A particle in a polyiamond of 39 triangles

·· ·· ▲A ▼B ▲C ·· ▲D ·· ·· ··
·· ▲E ▼F ▲G ▼H ▲I ▼J ▲K ·· ··
▲L ▼M ▲N ▼O ▲P ▼Q ▲R ▼S ▲T ··
▼U ▲V ▼W ▲X ▼Y ▲Z ▼a ▲b ▼c ▲d
·· ▼e ▲f ▼g ▲h ▼i ▲j ▼k ▲l ▼m

These equilateral triangles of side 1 are joined along their common edges. Bound the lowest eigenvalue λ₁ of the continuum −∇² with hard walls. How much must be known about the higher levels?

Bounds are rounded outwards (lower ones down, upper ones up), and the tabulated levels μ are rounded down and Ritz values up. Gaps come from the printed bounds.

The area is 39√3/4, so Faber–Krahn gives λ₁ ≥ 1.075. Along the three lattice directions, chord lengths ℓ are at most (5, 5, 5) in P, Q and Y; (5, 5, 4) in I, O, R, X, Z, a, g and i; (5, 4, 4) in F, G, H, J, M, N, S, W and h. Each chord costs at least π²/ℓ², |∇ψ|² is 2/3 of the three squared derivatives' sum, and no triangle, listed or not, has a smaller Σ1/ℓ² than the first, so λ₁ ≥ (2π²/3)(1/25 + 1/25 + 1/25) ≥ 0.7895.

Crouzeix–Raviart functions are linear on each triangle and match only at edge midpoints. Their lowest level μ obeys μu = 16u − 4s, where s sums u over the other edges of an edge's two triangles. By Collatz–Wielandt, the largest s/u for any positive u on the 50 inner edges bounds μ from below:

edge | u | s | s/u ≤
AB | 11 | 25 + 13 = 38 | 3.455
AF | 25 | 11 + 29 + 51 = 91 | 3.640
BC | 13 | 11 + 36 = 47 | 3.616
CH | 36 | 13 + 60 + 60 = 133 | 3.695
DJ | 21 | 50 + 28 = 78 | 3.715
EF | 29 | 25 + 30 + 51 = 106 | 3.656
EM | 30 | 29 + 27 + 55 = 111 | 3.700
FG | 51 | 25 + 29 + 60 + 76 = 190 | 3.726
GH | 60 | 36 + 51 + 76 + 60 = 223 | 3.717
GO | 76 | 51 + 60 + 79 + 93 = 283 | 3.724
HI | 60 | 36 + 60 + 50 + 77 = 223 | 3.717
IJ | 50 | 21 + 60 + 77 + 28 = 186 | 3.720
IQ | 77 | 60 + 50 + 94 + 83 = 287 | 3.728
JK | 28 | 21 + 50 + 33 = 104 | 3.715
KS | 33 | 28 + 61 + 32 = 121 | 3.667
LM | 27 | 30 + 14 + 55 = 99 | 3.667
LU | 14 | 27 + 25 = 52 | 3.715
MN | 55 | 30 + 27 + 79 + 69 = 205 | 3.728
NO | 79 | 76 + 55 + 69 + 93 = 293 | 3.709
NW | 69 | 55 + 79 + 51 + 71 = 256 | 3.711
OP | 93 | 76 + 79 + 94 + 97 = 346 | 3.721
PQ | 94 | 77 + 93 + 97 + 83 = 350 | 3.724
PY | 97 | 93 + 94 + 85 + 87 = 359 | 3.702
QR | 83 | 77 + 94 + 61 + 77 = 309 | 3.723
RS | 61 | 33 + 83 + 77 + 32 = 225 | 3.689
Ra | 77 | 83 + 61 + 79 + 64 = 287 | 3.728
ST | 32 | 33 + 61 + 25 = 119 | 3.719
Tc | 25 | 32 + 40 + 20 = 92 | 3.680
UV | 25 | 14 + 51 + 25 = 90 | 3.600
VW | 51 | 69 + 25 + 25 + 71 = 190 | 3.726
Ve | 25 | 25 + 51 + 15 = 91 | 3.640
WX | 71 | 69 + 51 + 85 + 59 = 264 | 3.719
XY | 85 | 97 + 71 + 59 + 87 = 314 | 3.695
Xg | 59 | 71 + 85 + 29 + 33 = 218 | 3.695
YZ | 87 | 97 + 85 + 79 + 63 = 324 | 3.725
Za | 79 | 77 + 87 + 63 + 64 = 291 | 3.684
Zi | 63 | 87 + 79 + 35 + 33 = 234 | 3.715
ab | 64 | 77 + 79 + 40 + 40 = 236 | 3.688
bc | 40 | 25 + 64 + 40 + 20 = 149 | 3.725
bk | 40 | 64 + 40 + 25 + 20 = 149 | 3.725
cd | 20 | 25 + 40 + 8 = 73 | 3.650
dm | 8 | 20 + 8 = 28 | 3.500
ef | 15 | 25 + 29 = 54 | 3.600
fg | 29 | 59 + 15 + 33 = 107 | 3.690
gh | 33 | 59 + 29 + 35 = 123 | 3.728
hi | 35 | 63 + 33 + 33 = 129 | 3.686
ij | 33 | 63 + 35 + 25 = 123 | 3.728
jk | 25 | 40 + 33 + 20 = 93 | 3.720
kl | 20 | 40 + 25 + 8 = 73 | 3.650
lm | 8 | 8 + 20 = 28 | 3.500

So μ ≥ 16 − 4×41/11 = 12/11, from IQ, MN, Ra, gh and ij. Liu's bound 1/λ₁ ≤ 1/μ + (0.1893h)² allows for what such functions miss on triangles of side h. With h = 1 it gives λ₁ ≥ 1.049. From above, take a continuous piecewise linear ψ with these values on the lattice with h = 1/2, where dots lie on the wall:

             ·   ·   ·       ·
           ·   2   2   ·   ·   ·
         ·   4   6   5   ·   2   ·
       ·   6   9  11   9   7   5   ·
     ·   6  11  14  15  14  11   6   ·
   ·   5  11  15  18  18  16  11   6   ·
 ·   3   9  14  18  19  18  15  10   5   ·
   ·   5  10  14  17  17  15  12   8   4   ·
     ·   5   9  12  13  13  11   8   5   2   ·
       ·   4   6   7   7   6   5   4   2   ·
         ·   ·   ·   ·   ·   ·   ·   ·   ·

With Σψ² = 6871 and Σψψ′ = 19036 over neighbouring pairs, λ₁ ≤ 32(20613 − 19036)/(20613 + 19036) ≤ 1.273. On finer meshes, the same two methods give:

h | edges | μ | lower | upper | gap/upper | time
1/2 | 217 | 1.199 | 1.186 | 1.263 | 6.1% | 20 ms
1/4 | 902 | 1.2133 | 1.210 | 1.236 | 2.1% | 30 ms
1/8 | 3676 | 1.21875 | 1.2179 | 1.2270 | 0.74% | 80 ms
1/16 | 14840 | 1.22087 | 1.2206 | 1.2241 | 0.29% | 1.2 s (also bounding λ₂ to λ₅)

The finest mesh also proves λ₂ ≥ ρ = 2.67. For a normalized trial state u of energy Λ < ρ and a field σ with div σ = −Λu, let η² = ∫|σ − ∇u|². Lehmann–Goerisch gives 1/λ₁ ≤ 1/Λ + ρη²/(Λ²(ρ − Λ)).

degree | triangles | η² | lower | upper Λ | gap/upper | time
2 | 156 | 0.0057 | 1.215 | 1.2264 | 0.93% | 20 ms
4 | 156 | 0.0015 | 1.2205 | 1.2233 | 0.23% | 30 ms
2 | 200, graded | 0.00081 | 1.2215 | 1.22308 | 0.13% | 20 ms
4 | 244, graded | 6.9×10⁻⁶ | 1.222358 | 1.222371 | 0.0011% | 50 ms

Keep degree 4 without grading, whose lowest Ritz values are 1.2233, 2.676, 3.365 and 4.689. With n states, ρ must bound level n + 1 and exceed the n-th of these.

n | source of ρ | ρ | λ₁ ≥ | gap/1.2233
1 | two equal discs (Krahn–Szegő) | 2.15 | 1.2198 | 0.29%
1 | h = 1/2 | 2.58 | 1.2204 | 0.24%
1 | h = 1/4 | 2.65 | 1.2205 | 0.23%
1 | h = 1/16 | 2.67 | 1.2205 | 0.23%
2 | h = 1/16 | 3.35 | 1.2209 | 0.20%
4 | h = 1/16 | 5.35 | 1.2213 | 0.16%